The hyperfine ground state of a donor with 65 nuclei

A spin 1/2, S₁, has H = Σ A S₁·I (model values, MHz) with 1 × ²⁰⁹Bi (I = 9/2, A = 60), 4 × ²⁹Si (I = 1/2, A = 15), 6 × ²⁹Si (I = 1/2, A = 12), 6 × ²⁹Si (I = 1/2, A = 6), 24 × ²⁹Si (I = 1/2, A = 4) and 24 × ²⁹Si (I = 1/2, A = 3). Bound the lowest energy E₀.

Bounds are rounded outwards (lower ones down, upper ones up), term by term in the sums for δ. Errors come from the printed bounds.

E₀ is at least the sum of the minima of H's parts, and for spins a ≤ b a dot product lies between −a(b+1) and ab. Nucleus by nucleus, E₀ ≥ −60×(1/2)×(9/2 + 1) − 4×15×(1/2)×(1/2 + 1) − 6×12×(1/2)×(1/2 + 1) − 6×6×(1/2)×(1/2 + 1) − 24×4×(1/2)×(1/2 + 1) − 24×3×(1/2)×(1/2 + 1) = −417.

Call the groups' total spins S₂ to S₇. A star of bonds has no sign problem, so by Perron–Frobenius the ground state has each at its largest size, K = 9/2 for S₂, 4×1/2 = 2 for S₃, 6×1/2 = 3 for S₄, 6×1/2 = 3 for S₅, 24×1/2 = 12 for S₆ and 24×1/2 = 12 for S₇. Lieb–Mattis gives its total spin, S = |9/2 + 2 + 3 + 3 + 12 + 12 − 1/2| = 36. The collinear state gives E₀ ≤ −(1/2)×(60×9/2 + 15×2 + 12×3 + 6×3 + 4×12 + 3×12) = −219, and group by group E₀ ≥ −60×(1/2)×(9/2 + 1) − 15×(1/2)×(2 + 1) − 12×(1/2)×(3 + 1) − 6×(1/2)×(3 + 1) − 4×(1/2)×(12 + 1) − 3×(1/2)×(12 + 1) = −269.

Slice the couplings into nested layers, each with one coupling to a sum of spins S(…):
  45 S₁·S₂ ≥ −45×(1/2)×(9/2 + 1) = −123.75
  3 S₁·S(2,3) ≥ −3×(1/2)×(13/2 + 1) = −11.25
  6 S₁·S(2,3,4) ≥ −6×(1/2)×(19/2 + 1) = −31.5
  2 S₁·S(2,3,4,5) ≥ −2×(1/2)×(25/2 + 1) = −13.5
  S₁·S(2…6) ≥ −1×(1/2)×(49/2 + 1) = −12.75
  3 S₁·S(2…7) ≥ −3×(1/2)×(73/2 + 1) = −56.25
So E₀ ≥ −249.

For spin 1/2 and A > 0 the ground state has every group up and the central spin down, mixed with single flip-flops. Its energy is −ΣAK/2 − δ, where the secular equation reads δ = Σ A²K/(2ΣAK + 2δ − A). Here 2ΣAK = 876 and A²K = 60²×9/2 = 16200, 15²×2 = 450, 12²×3 = 432, 6²×3 = 108, 4²×12 = 192, 3²×12 = 108. The right side falls with δ, so upper and lower bounds alternate, starting from half the largest A:
  δ ≤ 30 gives δ ≥ 16200/876 + 450/921 + 432/924 + 108/930 + 192/932 + 108/933 ≥ 18.49 + 0.48 + 0.46 + 0.11 + 0.2 + 0.11 = 19.85
  δ ≥ 19.85 gives δ ≤ 16200/855.7 + 450/900.7 + 432/903.7 + 108/909.7 + 192/911.7 + 108/912.7 ≤ 18.94 + 0.5 + 0.48 + 0.12 + 0.22 + 0.12 = 20.38
  δ ≤ 20.38 gives δ ≥ 16200/856.76 + 450/901.76 + 432/904.76 + 108/910.76 + 192/912.76 + 108/913.76 ≥ 18.908 + 0.499 + 0.477 + 0.118 + 0.21 + 0.118 = 20.33
  δ ≥ 20.33 gives δ ≤ 16200/856.66 + 450/901.66 + 432/904.66 + 108/910.66 + 192/912.66 + 108/913.66 ≤ 18.911 + 0.5 + 0.478 + 0.119 + 0.211 + 0.119 = 20.338
So E₀ ≥ −(876/4 + 20.338) = −239.338, and E₀ ≤ −239.33.

From above, couple spins of sizes a and b to c (a ⊗ b → c), step by step. In a coupled state Sᵢ acts as gᵢS(X) (projection theorem), with g = 1 at first. Joining X to Y adds the energy G times the product S(X)·S(Y), where G = Σ A gᵢgⱼ over the bonds between them:
  Align S(2,3) to 13/2: g = 4/13 for spin 2 and 9/13 for spin 9/2.
  Align S(4,5,6,7) to 30: g = 1/10 for spin 3 and 2/5 for spin 12.
  S₁ with S(2,3), 1/2 ⊗ 13/2 → 6: product (42 − 0.75 − 48.75)/2 = −3.75, G = 60×(9/13) + 15×(4/13) = 600/13, energy −2250/13; g scales by (0.75 − 3.75)/42 = −1/14 and 15/14.
  S(1,2,3) with S(4,5,6,7), 6 ⊗ 30 → 36: product (1332 − 42 − 930)/2 = 180, G = 12×(−1/14)×(1/10) + 6×(−1/14)×(1/10) + 4×(−1/14)×(2/5) + 3×(−1/14)×(2/5) = −23/70, energy −414/7.
So E₀ ≤ −2250/13 − 414/7 = −21132/91, with S = 36.

Diagonalizing 7 states certifies −239.3343 ≤ E₀ ≤ −239.3342 MHz. Measured from the upper end, and relative to the 20.3342 that it gains below the collinear state, the errors are 874% for nuclei, 146% for groups, 48% for layers, 0.019% for δ's lower bound on E₀ and 35% for the coupled state. At total Sᶻ = 36, ⟨Sᶻ⟩ ≈ −0.455 for S₁, 4.458 for S₂, 1.999 for S₃, 2.999 for S₄, 3.000 for S₅, 12.000 for S₆ and 12.000 for S₇, which add up to it apart from rounding.